Which occupied and virtual blocks of T1 and T2 matter: 7 electrons in 7 orbitals of the radical C=[As] with its C–As bond stretched to 4.00 Å

The radical CH₂As (SMILES C=[As]), with its C–As bond stretched from 1.77 to 4.00 Å. It lies in the yz plane. Bond lengths in Å: C–H3 1.08. We keep 7 electrons in 7 localized ROHF/def2-SVP orbitals of the doublet, and freeze the other 34. Filled in the mean field: 1 = σ(C–H3), 2 = sp(C), 3 = px(As). Half filled: 4 = py(As). Empty: 5 = px(C), 6 = pz(As), 7 = σ*(C–H3).

H = Σ h_pq E_pq + ½ Σ (pq|rs)(E_pq E_rs − δ_qr E_ps), where E_pq = a_p†a_q + b_p†b_q, and a and b annihilate up and down electrons. Our bounds are for this finite model, defined by these rounded integrals, with h_pq = h_qp, (pq|rs) = (qp|rs) = (rs|pq) and all others zero. Repulsion integrals under 2 were replaced by their mean field. All energies are in millihartree.
h11 = −2627, h22 = −2322, h33 = −1515, h44 = −1520, h55 = −2229, h66 = −1564, h77 = −1734, h12 = −140, h14 = −2, h17 = −214, h26 = 58, h27 = −44, h35 = −12, h47 = 1, h67 = 10
(11|11) = 713, (11|22) = 428, (11|33) = 116, (11|44) = 116, (11|55) = 496, (11|66) = 127, (11|77) = 638, (22|22) = 616, (22|33) = 146, (22|44) = 146, (22|55) = 528, (22|66) = 166, (22|77) = 439, (33|33) = 385, (33|44) = 344, (33|55) = 128, (33|66) = 341, (33|77) = 117, (44|44) = 392, (44|55) = 127, (44|66) = 344, (44|77) = 117, (55|55) = 610, (55|66) = 142, (55|77) = 488, (66|66) = 386, (66|77) = 129, (77|77) = 628
(12|12) = 23, (15|15) = 41, (17|17) = 151, (25|25) = 64, (26|26) = 6, (27|27) = 32, (34|34) = 22, (36|36) = 22, (46|46) = 22, (57|57) = 29
(11|12) = 7, (11|14) = 2, (11|16) = 6, (11|17) = 5, (11|26) = −30, (11|27) = 41, (11|35) = 5, (22|12) = 27, (22|17) = 102, (22|26) = −42, (22|27) = −11, (22|35) = 5, (33|12) = 3, (33|16) = −3, (33|17) = 8, (33|26) = 13, (33|27) = −3, (33|35) = −5, (44|12) = 3, (44|16) = −3, (44|17) = 8, (44|26) = 13, (44|27) = −3, (44|35) = −4, (55|12) = 19, (55|16) = 3, (55|17) = 116, (55|26) = −38, (55|35) = 6, (55|67) = 2, (66|12) = 4, (66|16) = −3, (66|17) = 11, (66|26) = 15, (66|27) = −4, (66|35) = −4, (77|12) = 2, (77|14) = 2, (77|16) = 5, (77|17) = −6, (77|26) = −31, (77|27) = 30, (77|35) = 5
(12|16) = −3, (12|17) = 17, (12|26) = −2, (12|27) = 17, (12|67) = −2, (15|25) = 27, (15|56) = −2, (15|57) = 30, (16|27) = −2, (17|26) = −10, (17|27) = −14, (17|67) = 2, (25|56) = −6, (25|57) = 19, (27|67) = −3

We want the energy E of the lowest doublet to within 0.7, using only some blocks of the three-index conditions. A block takes each factor from one class of the mean field's orbitals: occupied (o), {1,2,3}; singly occupied (s), {4}; virtual (v), {5,6,7}. The variational 2-RDM (two-electron reduced density matrix) lower bound, or bootstrap, is a semidefinite program. Its unknowns are the one- and two-body moments (expectation values), and it minimizes ⟨H⟩ under conditions that the true state meets. The moments that it finds, the minimizer, need not be those of any state. They can be taken real, and averaged over spin rotations and the changes of orbitals' signs that leave H unchanged. For an open shell, averaging over rotations makes the program smaller but the bound weaker. We start with the sum rules ⟨N⟩ = 7, ⟨E_pq N⟩ = 7⟨E_pq⟩ and ⟨S²⟩ = ¾, and with ⟨O†O⟩ ≥ 0 for every O that removes two electrons (the P condition), adds two (Q) or moves one (G). At each step we try further conditions, shortlist them, and from that list keep the cheapest that meets the target, or else the cheapest that gains at least two thirds as much as the best. A new block can be a matrix of its own, or share one with other blocks, which adds the entries between them. If it joins the last matrix that we kept, we count only the rise in cost.

For orbital 1, say, α1 = a1†a1, β1 = b1†b1, α1′ = 1 − α1, n1 = E11, m1 = 2 − n1, q1 = n1 − 1, S1 is its spin, and z1, s1 and d1 project on zero, single and double occupation. A configuration lists the number of electrons in each orbital. The upper bound comes from a truncated configuration-interaction (CI) trial state, here CISD (up to two electrons moved from 2111110), at −8949.82. Its main configurations, with their weights rounded down, are 2111110 91.6%, 1211110 3.9%, 2211100 3.0%, 0111112 0.69%, 1111111 0.35%, 2121010 0.09%. We build several such states with the help of full CI, which is affordable here, and pick one with a small error. Full CI also guides the search, by showing how much is left to gain. Numbers are computed in floating point unless they are called proved. Proved bounds are rounded outwards. Unproved energies and gains can be off by 1 in their last digit, as we round them so that they add up. Working uses the printed numbers, an expectation value given without working uses the unrounded moments, and a 0 may be a small number rounded.

Step 1. P, Q and G give −8956.93, which leaves a gap of 7.11. We show a few of the moments, rounded, in units of 10⁻⁴. We mostly pick ones that differ a lot from the trial state's, or that a test below depends on.
moment | meaning | trial state | minimizer
d7 | σ*(C–H3) doubly occupied | 70 | 118
q5 | excess electrons in px(C) | −10 | −1105
s5 | px(C) singly occupied | 9990 | 8831
q2q3 | excess electrons in sp(C) times excess electrons in px(As) | 1 | 119
E62 | an electron from sp(C) to pz(As) | 1722 | 2263
E32E65 | electrons from sp(C) to px(As) and from px(C) to pz(As) | 24 | 3959
E51E75 | electrons from σ(C–H3) to px(C) and from px(C) to σ*(C–H3) | −579 | −876
Against the trial state, the minimizer changes the terms of H that move no electrons by +8.5. Among the others, it saves most on moving an electron from sp(C) to pz(As) (−4.8), then a pair from σ(C–H3) to σ*(C–H3) (−3.9), then an electron from σ(C–H3) to σ*(C–H3) (−2.7).

To find the numbered tests, we scan thousands of simple three-index inequalities at the minimizer, and pick a few that it breaks, favouring short ones with a large estimated gain.

Erdahl's T2 condition is ⟨O†O + OO†⟩ ≥ 0 for any sum O of products of a creator followed by two annihilators. The three-body terms cancel.
(1) This tests the amplitude for moving an electron from σ(C–H3) to σ*(C–H3) with the T2 operators u = b7†a1a7 and v = b5†a5a7, writing (u,v) for ⟨u†v + vu†⟩.
(u,u) = ⟨α1α7β7′ + α1′α7′β7⟩ = ⟨½ n7 − d7 + ⅔ S1·S7⟩ = ½(245) − 118 + ⅔(−1) ≈ 3.8
(v,v) = ⟨α5β5′α7 + α5′β5α7′⟩ = ⟨½ s5 + ⅔ S5·S7⟩ = ½(8831) + ⅔(−32) ≈ 4394
(u,v) = ⟨−a5†b7†b5a1⟩ = ⟨−⅙ E71 − ⅙ E71q5 − ⅓ E51E75⟩ = −⅙(−228) − ⅙(−72) − ⅓(−876) = 342
For O = 17u − v, (O,O) = 289(3.8) + 4394 − 34(342) ≈ −6136, which is impossible. The trial state gives 4742.

(2) This tests the amplitude for moving two electrons from sp(C) and px(C) to px(As) and pz(As) with the T2 operators u = E23a3 and v = E65a3.
(u,u) = ⟨½ − ½ s3 − ½ q2q3⟩ = 5000 − ½(9954) − ½(119) = −36.5, which is already impossible
(v,v) = ⟨½ + ½ q3q5 − ½ q3q6 − ½ q5q6 − 2 S5·S6⟩ = 5000 + ½(−148) − ½(−40) − ½(314) − 2(−3856) = 12501
(u,v) = ⟨½ E32E65⟩ = ½(3959) = 1979.5
For O = 9u − v, (O,O) = 81(−36.5) + 12501 − 18(1979.5) = −26086.5, which is impossible. The trial state gives 13283.

T1 is like T2, but for products of three annihilators.
A condition's cost is its number of Lagrange multipliers: one for an equation or inequality, and r(r + 1)/2 for each spin block with r rows, which makes 3724 for P, Q and G. Its least eigenvalue is that of its matrix at the current minimizer, in the moments' units, with a row for each distinct product of operators. Its gain is the rise in the bound when we add it and solve again.
condition | cost | least eigenvalue | gain
T1 on ooo | 37 | 39 | 0.00
T1 on oos | 51 | 21 | 0.00
T1 on oov | 423 | −351 | 0.91
T1 on oss | 6 | 7.9 | 0.00
T1 on osv | 216 | −206 | 0.77
T1 on ovv | 423 | −329 | 1.85
T1 on ssv | 6 | −36 | 0.01
T1 on svv | 51 | 143 | 0.00
T1 on vvv | 37 | 372 | 0.00
T2 on o†oo | 423 | −41 | 0.07
T2 on o†os | 216 | −44 | 0.08
T2 on o†ov | 1863 | −244 | 1.04
T2 on o†ss | 6 | −29 | 0.01
T2 on o†sv | 216 | −166 | 0.16
T2 on o†vv | 423 | 138 | 0.00
T2 on s†oo | 51 | 12 | 0.00
T2 on s†os | 27 | 1674 | 0.00
T2 on s†ov | 216 | −204 | 0.67
T2 on s†ss | 1 | 5003 | 0.00
T2 on s†sv | 27 | 1786 | 0.00
T2 on s†vv | 51 | 184 | 0.00
T2 on v†oo | 423 | −223 | 0.13
T2 on v†os | 216 | −120 | 0.12
T2 on v†ov | 1863 | −216 | 0.43
T2 on v†ss | 6 | −0.20 | 0.00
T2 on v†sv | 216 | −16 | 0.01
T2 on v†vv | 423 | −21 | 0.13
We keep T1 on ovv, and the gap falls to 5.26.

Step 2.
moment | meaning | trial state | minimizer
d7 | σ*(C–H3) doubly occupied | 70 | 115
s5 | px(C) singly occupied | 9990 | 9178
S4·S5 | spin correlation of py(As) and px(C) | −4135 | −1893
E71² | a pair from σ(C–H3) to σ*(C–H3) | −1590 | −1841
E62E53 | electrons from sp(C) to pz(As) and from px(As) to px(C) | 7 | −3336

(3) This tests the amplitude for moving an electron from σ(C–H3) to σ*(C–H3) with the T2 operators u = b7†a1a7, v = b1†a1a7 and w = b5†a5a7.
(u,u) = ⟨α1α7β7′ + α1′α7′β7⟩ = ⟨½ n7 − d7 + ⅔ S1·S7⟩ = ½(235) − 115 + ⅔(−1) ≈ 1.8
(v,v) = ⟨α1β1′α7 + α1′β1α7′⟩ = ⟨½ m1 − z1 + ⅔ S1·S7⟩ = ½(636) − 113 + ⅔(−1) ≈ 204
(w,w) = ⟨α5β5′α7 + α5′β5α7′⟩ = ⟨½ s5 + ⅔ S5·S7⟩ = ½(9178) + ⅔(−7) ≈ 4584
(u,v) = ⟨b7†b1α1′ − b7†b1α7⟩ = ⟨−½ E71n7 + ½ E71m1⟩ = −½(22) + ½(−51) = −36.5
(u,w) = ⟨−a5†b7†b5a1⟩ = ⟨−⅙ E71 − ⅙ E71q5 − ⅓ E51E75⟩ = −⅙(−218) − ⅙(−81) − ⅓(−789) ≈ 313
(v,w) = ⟨−a1†b5†b1a5⟩ = ⟨⅔ S1·S5⟩ = ⅔(95) ≈ 63
For O = 19u + 3v − w, (O,O) = 361(1.8) + 9(204) + 4584 + 114(−36.5) − 38(313) − 6(63) ≈ −9363, which is impossible. The trial state gives 4191.

(4) This tests the amplitude for moving two electrons from sp(C) and px(As) to px(C) and pz(As) with the T2 operators u = E63a3 and v = E23a5.
(u,u) = ⟨½ − ½ s3 − ½ q3q6⟩ = 5000 − ½(9970) − ½(15) = 7.5
(v,v) = ⟨½ − ½ q2q3 − ½ q2q5 + ½ q3q5 − 2 S2·S3⟩ = 5000 − ½(−15) − ½(−744) + ½(−54) − 2(−4172) = 13696.5
(u,v) = ⟨−½ E52E63 − ½ E62E53⟩ = −½(−13) − ½(−3336) = 1674.5
For O = 12u − v, (O,O) = 144(7.5) + 13696.5 − 24(1674.5) = −25411.5, which is impossible. The trial state gives 13587.

From here on we list a block on its own only if its least eigenvalue is negative, and among the six lowest for single blocks. We try only a few shared matrices: up to five that add a block to the last matrix that we kept and, from step 3, up to two that pair new blocks of the other type, T1 or T2. Where there are more to choose from, we compare their least eigenvalues, and favour low ones. We solve with 31 conditions, and list 11.
condition | cost | least eigenvalue | gain
T1 on osv | 216 | −230 | 0.11
T1 on svv | 51 | −171 | 0.01
T2 on o†sv | 216 | −236 | 0.03
T2 on s†ov | 216 | −250 | 0.11
T2 on s†vv | 51 | −186 | 0.01
T2 on v†os | 216 | −250 | 0.06
T1 on ovv and ooo in one matrix | 262 | −250 | 0.42
T1 on ovv and oov in one matrix | 1233 | −176 | 1.95
T1 on ovv and osv in one matrix | 783 | −232 | 0.12
T1 on ovv and svv in one matrix | 321 | −173 | 0.01
T1 on ovv and vvv in one matrix | 262 | −73 | 0.52
The last addition has cut the gain of T1 on osv from 0.77 to 0.11. We keep T1 on ovv and oov in one matrix, and the gap falls to 3.31.

Step 3.
moment | meaning | trial state | minimizer
S2·S3 | spin correlation of sp(C) and px(As) | −3810 | −4550
S4·S5 | spin correlation of py(As) and px(C) | −4135 | −1547
E62 | an electron from sp(C) to pz(As) | 1722 | 2045
E62q3 | an electron from sp(C) to pz(As), times excess electrons in px(As) | 0 | −148
E62E53 | electrons from sp(C) to pz(As) and from px(As) to px(C) | 7 | −2679

(5) This tests the amplitude for moving an electron from sp(C) to pz(As) with the T2 operators u = b2†a3b3 and v = b6†a3b3.
(u,u) = ⟨β2′α3β3 + β2α3′β3′⟩ = ⟨½ − ½ s3 − ½ q2q3⟩ = 5000 − ½(9991) − ½(−27) = 18
(v,v) = ⟨α3β3β6′ + α3′β3′β6⟩ = ⟨½ − ½ s3 − ½ q3q6⟩ = 5000 − ½(9991) − ½(28) = −9.5, which is already impossible
(u,v) = ⟨b6†b2 − b6†b2α3 − b6†b2β3⟩ = ⟨−½ E62q3⟩ = −½(−148) = 74
For O = u − v, (O,O) = 18 + (−9.5) − 2(74) = −139.5, which is impossible. The trial state gives 10.4.

(6) This tests the amplitude for moving two electrons from sp(C) and px(As) to px(C) and pz(As) with the T2 operators u = E63a3, v = E45a5 and w = E23a5.
(u,u) = ⟨½ − ½ s3 − ½ q3q6⟩ = 5000 − ½(9991) − ½(28) = −9.5, which is already impossible
(v,v) = ⟨½ − ½ s5 − ½ q4q5⟩ = 5000 − ½(9703) − ½(37) = 130
(w,w) = ⟨½ − ½ q2q3 − ½ q2q5 + ½ q3q5 − 2 S2·S3⟩ = 5000 − ½(−27) − ½(−258) + ½(−8) − 2(−4550) = 14238.5
(u,v) = 0
(u,w) = ⟨−½ E52E63 − ½ E62E53⟩ = −½(−10) − ½(−2679) = 1344.5
(v,w) = ⟨½ E23E54⟩ = ½(1311) = 655.5
For O = 14u + 3v − w, (O,O) = 196(−9.5) + 9(130) + 14238.5 + 84(0) − 28(1344.5) − 6(655.5) = −28032.5, which is impossible. The trial state gives 13943.

We solve with 32 conditions, and list 13.
condition | cost | least eigenvalue | gain
T1 on osv | 216 | −309 | 0.16
T1 on svv | 51 | −285 | 0.02
T2 on o†sv | 216 | −317 | 0.08
T2 on s†ov | 216 | −327 | 0.15
T2 on s†vv | 51 | −301 | 0.02
T2 on v†os | 216 | −336 | 0.15
T1 on ovv, oov and ooo in one matrix | 487 | −167 | 0.35
T1 on ovv, oov and oos in one matrix | 591 | −81 | 0.04
T1 on ovv, oov and osv in one matrix | 1350 | −374 | 0.20
T1 on ovv, oov and svv in one matrix | 591 | −321 | 0.03
T1 on ovv, oov and vvv in one matrix | 487 | −119 | 1.19
T2 on o†sv and v†os in one matrix | 837 | −496 | 0.17
T2 on o†oo and v†os in one matrix | 1206 | −411 | 0.15
The last addition has raised the gain of T2 on o†sv from 0.03 to 0.08. We keep T1 on ovv, oov and vvv in one matrix, and the gap falls to 2.12.

Step 4.
moment | meaning | trial state | minimizer
S2·S3 | spin correlation of sp(C) and px(As) | −3810 | −4566
S3·S5 | spin correlation of px(As) and px(C) | −4167 | −4408
S4·S5 | spin correlation of py(As) and px(C) | −4135 | −1128
E62 | an electron from sp(C) to pz(As) | 1722 | 2017
E71² | a pair from σ(C–H3) to σ*(C–H3) | −1590 | −1689
Against the trial state, the minimizer changes the terms of H that move no electrons by +5.68. Among the others, it saves most on moving an electron from sp(C) to pz(As) (−3.63), then a pair from σ(C–H3) to σ*(C–H3) (−1.49).

(7) This tests the spins and occupations of px(As), py(As) and px(C) with the T2 operators u = a4†a3a5 and v = b4†b3a5.
(u,u) = ⟨α3α4′α5 + α3′α4α5′⟩ = ⟨¼ − ¼ q3q4 + ¼ q3q5 − ¼ q4q5 − ⅓ S3·S4 + ⅓ S3·S5 − ⅓ S4·S5⟩ = 2500 − ¼(1) + ¼(−15) − ¼(17) − ⅓(2494) + ⅓(−4408) − ⅓(−1128) ≈ 567
(v,v) = ⟨β3β4′α5 + β3′β4α5′⟩ = ⟨¼ − ¼ q3q4 + ¼ q3q5 − ¼ q4q5 − ⅓ S3·S4 − ⅓ S3·S5 + ⅓ S4·S5⟩ = 2500 − ¼(1) + ¼(−15) − ¼(17) − ⅓(2494) − ⅓(−4408) + ⅓(−1128) ≈ 2754
(u,v) = ⟨a3†b4†b3a4⟩ = ⟨−⅔ S3·S4⟩ = −⅔(2494) ≈ −1663
For O = 3u + 2v, (O,O) = 9(567) + 4(2754) + 12(−1663) = −3837, which is impossible. The trial state gives 1613.

We solve with 31 conditions, and list 13.
condition | cost | least eigenvalue | gain
T1 on osv | 216 | −472 | 0.21
T1 on svv | 51 | −418 | 0.02
T2 on o†sv | 216 | −475 | 0.09
T2 on s†ov | 216 | −481 | 0.18
T2 on s†vv | 51 | −421 | 0.02
T2 on v†os | 216 | −482 | 0.13
T1 on ovv, oov, vvv and ooo in one matrix | 552 | −44 | 0.21
T1 on ovv, oov, vvv and oss in one matrix | 192 | −36 | 0.05
T1 on ovv, oov, vvv and osv in one matrix | 1503 | −495 | 0.25
T1 on ovv, oov, vvv and ssv in one matrix | 192 | −38 | 0.04
T1 on ovv, oov, vvv and svv in one matrix | 666 | −451 | 0.04
T2 on o†sv and v†os in one matrix | 837 | −512 | 0.16
T2 on o†ov and s†ov in one matrix | 3294 | −498 | 0.20
We keep T1 on osv, and the gap falls to 1.91.

Step 5.
moment | meaning | trial state | minimizer
S3·S5 | spin correlation of px(As) and px(C) | −4167 | −3347
S4·S5 | spin correlation of py(As) and px(C) | −4135 | −2845
S5·S6 | spin correlation of px(C) and pz(As) | −4053 | −4353
E62 | an electron from sp(C) to pz(As) | 1722 | 2043
E71² | a pair from σ(C–H3) to σ*(C–H3) | −1590 | −1690

(8) This tests the amplitude for moving an electron from sp(C) to pz(As) with the T2 operators u = E46a5, v = E45a2 and w = E45a6.
(u,u) = ⟨½ − ½ q4q5 − ½ q4q6 + ½ q5q6 − 2 S4·S6⟩ = 153
(v,v) = ⟨½ − ½ q2q4 + ½ q2q5 − ½ q4q5 − 2 S4·S5⟩ = 10535
(w,w) = ⟨½ − ½ q4q5 − ½ q4q6 + ½ q5q6 − 2 S4·S5⟩ = 10660
(u,v) = ⟨−½ E42E64 + ½ E52E65⟩ = 1069
(u,w) = ⟨−¼ + ¼ q4q5 + ¼ q4q6 − ¼ q5q6 + S4·S5 + S4·S6 − S5·S6⟩ = 1432
(v,w) = ⟨−½ E62q4 + ½ E62q5⟩ = 27
For O = 11u − v − w, (O,O) = 121(153) + 10535 + 10660 − 22(1069) − 22(1432) + 2(27) = −15260, which is impossible. The trial state gives 25976.

We solve with 30 conditions, and list 13.
condition | cost | least eigenvalue | gain
T1 on ooo | 37 | −12 | 0.01
T1 on svv | 51 | −13 | 0.00
T2 on o†sv | 216 | −17 | 0.01
T2 on s†vv | 51 | −18 | 0.00
T2 on v†oo | 423 | −12 | 0.01
T2 on v†os | 216 | −21 | 0.04
T1 on osv and ooo in one matrix | 190 | −86 | 0.01
T1 on osv and oos in one matrix | 240 | −54 | 0.07
T1 on osv and oss in one matrix | 60 | −82 | 0.00
T1 on osv and ssv in one matrix | 60 | −38 | 0.00
T1 on osv and svv in one matrix | 240 | −79 | 0.05
T2 on o†ov and s†vv in one matrix | 2481 | −97 | 0.01
T2 on s†ov and s†vv in one matrix | 456 | −88 | 0.05
We keep T1 on osv and oos in one matrix, and the gap falls to 1.84.

Step 6.
moment | meaning | trial state | minimizer
q4q6 | excess electrons in py(As) times excess electrons in pz(As) | 0 | −10
S3·S5 | spin correlation of px(As) and px(C) | −4167 | −3299
S4·S5 | spin correlation of py(As) and px(C) | −4135 | −2815
E62 | an electron from sp(C) to pz(As) | 1722 | 2046
E24E64 | electrons from py(As) to sp(C) and from py(As) to pz(As) | 0 | 67

T2′ extends T2 by letting each of its two squares add its own single annihilators, on any of the same orbitals, to O.
(9) This tests the amplitude for moving two electrons from py(As) to sp(C) and pz(As) with the T2′ operators u = E64a4 and v = q4a2.
(u,u) = ⟨½ − ½ s4 − ½ q4q6⟩ = 5000 − ½(9989) − ½(−10) = 10.5
(v,v) = ⟨1 − s4⟩ = 10000 − 9989 = 11
(u,v) = ⟨−E24E64⟩ = −67
For O = u + v, (O,O) = 10.5 + 11 + 2(−67) = −112.5, which is impossible. The trial state gives 0.

We solve with 28 conditions, and list 12.
condition | cost | least eigenvalue | gain
T1 on ssv | 6 | −3.9 | 0.00
T1 on svv | 51 | −5.4 | 0.00
T2 on o†ov | 1863 | −3.3 | 0.00
T2 on o†sv | 216 | −4.5 | 0.00
T2 on v†os | 216 | −2.7 | 0.00
T2 on v†sv | 216 | −2.5 | 0.00
T1 on osv, oos and ooo in one matrix | 265 | −41 | 0.00
T1 on osv, oos and oss in one matrix | 87 | −81 | 0.00
T1 on osv, oos and ssv in one matrix | 87 | −62 | 0.00
T1 on osv, oos and svv in one matrix | 330 | −64 | 0.05
T2 on o†ov and s†sv in one matrix | 2295 | −482 | 0.06
T2 on o†ov and v†vv in one matrix | 3987 | −106 | 0.05
We keep T1 on osv, oos and svv in one matrix, and the gap falls to 1.79.

Step 7.
moment | meaning | trial state | minimizer
q2q6 | excess electrons in sp(C) times excess electrons in pz(As) | −315 | −377
S3·S5 | spin correlation of px(As) and px(C) | −4167 | −3280
S4·S5 | spin correlation of py(As) and px(C) | −4135 | −3191
E62 | an electron from sp(C) to pz(As) | 1722 | 2025
E64² | a pair from py(As) to pz(As) | 0 | −23
Against the trial state, the minimizer changes the terms of H that move no electrons by +5.23. Among the others, it saves most on moving an electron from sp(C) to pz(As) (−3.09), then a pair from σ(C–H3) to σ*(C–H3) (−1.49).

(10) This tests the amplitude for moving a pair from py(As) to pz(As) with the T1 operators u = a2a4b4 and v = a2a6b6.
(u,u) = ⟨α2α4β4 + α2′α4′β4′⟩ = ⟨½ − ½ s4 + ½ q2q4⟩ = 5000 − ½(9988) + ½(0) = 6
(v,v) = ⟨α2α6β6 + α2′α6′β6′⟩ = ⟨½ − ½ s6 + ½ q2q6⟩ = 5000 − ½(9611) + ½(−377) = 6
(u,v) = ⟨a6†b6†b4a4⟩ = ⟨½ E64²⟩ = ½(−23) = −11.5
For O = u + v, (O,O) = 6 + 6 + 2(−11.5) = −11, which is impossible. The trial state gives 1.1.

We solve with 26 conditions, and list 10.
condition | cost | least eigenvalue | gain
T1 on ssv | 6 | −3.3 | 0.00
T2 on o†ov | 1863 | −2.9 | 0.00
T2 on o†ss | 6 | −2.9 | 0.00
T2 on v†ov | 1863 | −0.15 | 0.00
T2 on v†vv | 423 | −0.41 | 0.00
T1 on osv, oos, svv and ooo in one matrix | 340 | −58 | 0.00
T1 on osv, oos, svv and oss in one matrix | 114 | −130 | 0.00
T1 on osv, oos, svv and ssv in one matrix | 114 | −164 | 0.00
T2 on o†ov and s†sv in one matrix | 2295 | −383 | 0.05
T2 on o†os and o†ov in one matrix | 3294 | −98 | 0.00
We keep T2 on o†ov and s†sv in one matrix, and the gap falls to 1.74.

We stop here, at our limit of seven steps.

These seven additions cost 5224, and fall short of the target. Leaving out each matrix in turn would lose 3.42, 0.33 and 0.05. For comparison, P, Q and G would leave 1.55 with all of T1 at a cost of 6958, or 0.65 with all of T2′ at a cost of 74781.

For the member of the multiplet with Sz = S, which S₊ annihilates, instead of the average over rotations, P, Q and G alone would cost 10675 and leave an energy gap of 5.33.

For the conditions that we kept, the Lagrange multipliers write H as a constant plus terms with nonnegative expectation values (a sum-of-squares certificate, too long to print). Rounding them and the trial state, checking in exact arithmetic and rounding the result outwards proves −8951.57 ≤ E ≤ −8949.82.
Evaluating the certificate in the trial state shows where the remaining gap is, rounded so as to add up: 0.13 in P, 0.04 in Q, 0.72 in G, 0.68 in T1 on ovv, oov and vvv in one matrix, 0.11 in T1 on osv, oos and svv in one matrix and 0.06 in T2 on o†ov and s†sv in one matrix. Full CI gives −8950.35, so 0.53 of the gap is the trial state's own error.